Weighted clusters for the spin-1/2 ring-exchange model on the frustrated bilayer honeycomb lattice, J = (1, 1, 1), K = 0.3

Spins 1/2 sit on the infinite frustrated bilayer honeycomb lattice. Its 2D cell has four sites (A1 to A4), and A4(−1,0) is A4 shifted by (−1,0) cells. Each cell's 14 bonds form three symmetry classes:
class 1, J₁ = 1: A1–A4, A1–A4(−1,0), A1–A4(0,−1), A2–A3, A2–A3(1,0), A2–A3(0,1) (in a layer, making separate nets)
class 2, J₂ = 1: A1–A3, A2–A4 (rungs, making dimers)
class 3, J₃ = 1: A1–A2, A1–A2(−1,0), A1–A2(0,−1), A3–A4, A3–A4(−1,0), A3–A4(0,−1) (diagonals between the layers, making separate nets)
H = Σ J Sᵢ·Sⱼ + K Σ R counts each bond once, with K = 0.3 and ħ = 1. Each cell has a term R on the rings A1–A2(−1,0)–A4(−1,0)–A3, A1–A2(0,−1)–A4(0,−1)–A3 and A1–A2–A4–A3. It is the cyclic permutation of the four spins plus its inverse. Bound the ground-state energy per site, e.

Bounds are rounded outwards (lower ones down, upper ones up). Unless stated otherwise, gaps and percentages come from the printed numbers.

Let c₁, c₂, c₃ be the means of ⟨S·S⟩ over each class and r that of ⟨R⟩ over the rings. Then e = 1.5 c₁ + 0.5 c₂ + 1.5 c₃ + 0.225 r. One bond has S·S = −3/4, 1/4 at total spin 0, 1, with levels −0.75, 0.25. R lies between −2 and 2. Term by term, e ≥ −(7/2) × 0.75 − (3/4) × 0.6 = −3.0750.

Any state bounds e from above. These repeat a unit along the given cell vectors, perhaps with commuting or disjoint gates on top, so that interval arithmetic can evaluate them on the infinite lattice.
optimized unit | repeated by | e ≤
four unentangled spins | (1,0) (0,1) | −0.625 + 10⁻⁶
one 12-site cluster | (1,1) (1,−2) | −0.7830
one 12-site cluster joined by three 4-site gates | (1,1) (1,−2) | −0.8561

For Anderson's cluster bound, spread one cell's total couplings, 6 for c₁, 2 for c₂, 6 for c₃ and 0.9 for r, over the matching terms in a cluster, to make an operator W. Averaged over its symmetry copies, ⟨W⟩ = 4e in the ground state, so e ≥ λ/4 for its lowest eigenvalue λ. The weights can be tuned, and other terms added with weights that cancel over equivalent places, since neither changes that average. These are six of 36 clusters tried with tuned weights, each the best trade-off of bound and simplicity in its size range, except V, picked as a weaker contrast:
I, A1 with five of its seven neighbours: A1, A4, A3, A2, A4(−1,0), A4(0,−1)
II, a class-2 bond with its six neighbours: A1, A3, A2, A4, A2(−1,0), A2(0,−1), A4(−1,0), A4(0,−1)
III, a tetrahedron with six of its eight neighbours: A1, A2, A3, A4, A1(1,0), A1(0,1), A3(1,0), A3(0,1), A2(−1,0), A2(0,−1)
IV, a tetrahedron with its eight neighbours: A1, A2, A3, A4, A1(1,0), A1(0,1), A2(−1,0), A2(0,−1), A3(1,0), A3(0,1), A4(−1,0), A4(0,−1)
V, a class-3 bond with six of its ten neighbours and four further sites: A1, A2, A3, A4, A1(1,0), A1(0,1), A2(−1,0), A2(0,−1), A1(1,−1), A1(−1,1), A2(1,−1), A2(−1,1)
VI, a triangle with its nine neighbours and four further sites: A1, A2, A3, A4, A2(−1,0), A2(0,−1), A4(−1,0), A4(0,−1), A3(1,0), A3(0,1), A1(1,0), A1(0,1), A3(−1,0), A3(0,−1), A1(−1,0), A1(0,−1)

The table has certified lower bounds on e, with the number of free weights in brackets. The gap is from a row's best bound to the best trial state's energy, relative to 0.9124, that state's depth below the infinite-temperature energy 0.05625.
cluster | sites | bonds by class | equal weights | tuned weights | added pair terms | added four-site terms | gap | seconds
I | 6 | 4+2+4 | −1.2359 | −1.1343 (5) | −1.1198 (6) | −1.1129 (11) | 28% | <0.1
II | 8 | 6+4+6 | −0.9812 | −0.9797 (1) | none free | none free | 14% | 0.2
III | 10 | 8+4+8 | −1.0882 | −0.9796 (11) | −0.9796 (19) | −0.9794 (177) | 14% | 3
IV | 12 | 10+6+10 | −1.0097 | −0.9795 (4) | −0.9795 (6) | −0.9794 (44) | 14% | 1
V | 12 | 6+2+12 | −1.3503 | −1.1116 (5) | −1.0873 (11) | −1.0247 (105) | 18% | 12
VI | 16 | 14+8+14 | −1.0238 | −0.9499 (13) | −0.9265 (27) | not run | 7.7% | 39
On VI, tuned weights close 44% of the gap from −1.0238 and added pair terms 14%. The 10 sites of III beat the 12 of V by 0.0453.

Number the sites of VI from 1 to 16. Each row's terms share its weight evenly.
for | terms | equal weight | mean in a ground state of that W | tuned weight
c₁ | 1–4, 2–3 | 6/7 | −0.286 | 1.8
c₁ | 1–7, 1–8, 3–5, 3–6 | 12/7 | −0.321 | 2.35
c₁ | 2–9, 2–10, 4–11, 4–12 | 12/7 | −0.414 | 1.38
c₁ | 5–13, 6–14, 7–15, 8–16 | 12/7 | −0.546 | 0.47
c₂ | 1–3 | 0.25 | 0.223 | 0.23
c₂ | 2–4 | 0.25 | 0.206 | 0.33
c₂ | 5–7, 6–8 | 0.5 | 0.190 | 0.89
c₂ | 9–11, 10–12 | 0.5 | 0.230 | 0.4
c₂ | 13–15, 14–16 | 0.5 | 0.199 | 0.15
c₃ | 1–2, 3–4 | 6/7 | −0.218 | 1.68
c₃ | 1–5, 1–6, 3–7, 3–8 | 12/7 | −0.229 | 2.31
c₃ | 2–11, 2–12, 4–9, 4–10 | 12/7 | −0.251 | 1.41
c₃ | 5–15, 6–16, 7–13, 8–14 | 12/7 | −0.238 | 0.6
r | 1–2–4–3 | 9/70 | −0.280 | 0.25
r | 1–5–7–3, 1–6–8–3 | 9/35 | −0.451 | 0.36
r | 11–2–4–9, 12–2–4–10 | 9/35 | −0.724 | 0.23
r | 15–5–7–13, 16–6–8–14 | 9/35 | −1.221 | 0.06
Equal weights let c₁ be −0.546 on 5–13 but −0.286 on the equivalent 1–4. Tuning gives these two terms the weights 0.12 and 0.90, and both means become −0.368 in a mixture of the tuned W's lowest states. For total Sᶻ = 0, 1, 2, 3, 4, W's lowest levels are −3.7996, −3.7996, −3.7996, −3.6686, −3.3100, and no other sector goes below the least of them. With these rounded weights, interval Cholesky factorization proves W ≥ −3.7997, so e ≥ −0.9500. The table's −0.9499 comes from a separate certificate, with the weights tuned to seven decimals.

That optimum still tells apart operators that the lattice makes equivalent. Added terms equalize the sets (a) and (b) in turn, each the best of up to four tried, using ten of the 14 further free weights.
set | added terms | mean just before its turn | weight
(a) | S·S on 1–11, 1–12, 3–9, 3–10 | 0.220 | 0.2
(a) | S·S on 1–15, 1–16, 3–13, 3–14 | 0.194 | −2.26
(a) | S·S on 2–5, 2–6, 4–7, 4–8 | 0.222 | 0.26
(a) | S·S on 5–6, 7–8 | 0.232 | 0.85
(a) | S·S on 9–10, 11–12 | 0.248 | 0.57
(a) | S·S on 13–14, 15–16 | 0.223 | 0.38
(b) | S·S on 1–9, 1–10, 3–11, 3–12 | 0.200 | 0.23
(b) | S·S on 1–13, 1–14, 3–15, 3–16 | 0.188 | −1.86
(b) | S·S on 2–7, 2–8, 4–5, 4–6 | 0.199 | 0.11
(b) | S·S on 5–8, 6–7 | 0.218 | 0.67
(b) | S·S on 9–12, 10–11 | 0.232 | 0.48
(b) | S·S on 13–16, 14–15 | 0.227 | 0.37
The 17 earlier weights are now 1.48, 2.42, 2.15, −0.05, 0.66, 0.63, 0.1, 0.29, 0.32, 1.84, 2.15, 2.01, 0, 0.47, 0.3, 0.11, 0.02. With this rounding, W ≥ −3.7098, so e ≥ −0.9275, a gain of 0.0225. With unrounded weights, the two steps bring 51% and 49% of the gain. The table's −0.9265 comes from a separate certificate, with all 27 free weights tuned to seven decimals.

The best lower bound is the table's entry for VI with added pair terms, whose certificate isn't printed. So −0.9265 ≤ e ≤ −0.8561, which is 0.2311 to 0.3015 below the unentangled state's −0.625. Diagonalizing 20 sites with periods (2,−3) (1,1) gives an uncertified −0.9258.
uncertified mean | optimum of cluster VI | best trial state | difference × coefficient in e
c₁ | −0.3570 | −0.3409 | 0.0242
c₂ | 0.2024 | 0.2161 | 0.0069
c₃ | −0.2375 | −0.2317 | 0.0087
r | −0.6039 | −0.4682 | 0.0305
The last column adds up to 0.0703, which differs from cluster VI's gap of 0.0704 owing to rounding.

Retuning cluster IV, without added terms, at other values of K gives these bounds, beside its uncertified means:
K | e ≥ | c₁ | c₂ | c₃ | r
−0.3 | −0.8230 | −0.27 | 0.22 | −0.37 | −0.11
−0.1 | −0.8526 | −0.32 | 0.25 | −0.35 | −0.27
0.1 | −0.9028 | −0.35 | 0.25 | −0.31 | −0.41
0.5 | −1.0989 | −0.36 | 0.11 | −0.16 | −0.98
0.7 | −1.2706 | −0.29 | −0.03 | −0.10 | −1.29
1.1 | −1.7054 | −0.15 | −0.16 | −0.09 | −1.54
Used as a trial state at another K, the original ground state has energy e + (0.75 r)(K − 0.3), which can't be below that row's bound. Since e ≤ −0.8561, K = 0.7 gives r ≥ (−1.2706 + 0.8561)/0.3 ≥ −1.382 and K = −0.3 gives r ≤ (−0.8230 + 0.8561)/(−0.45) ≤ −0.073.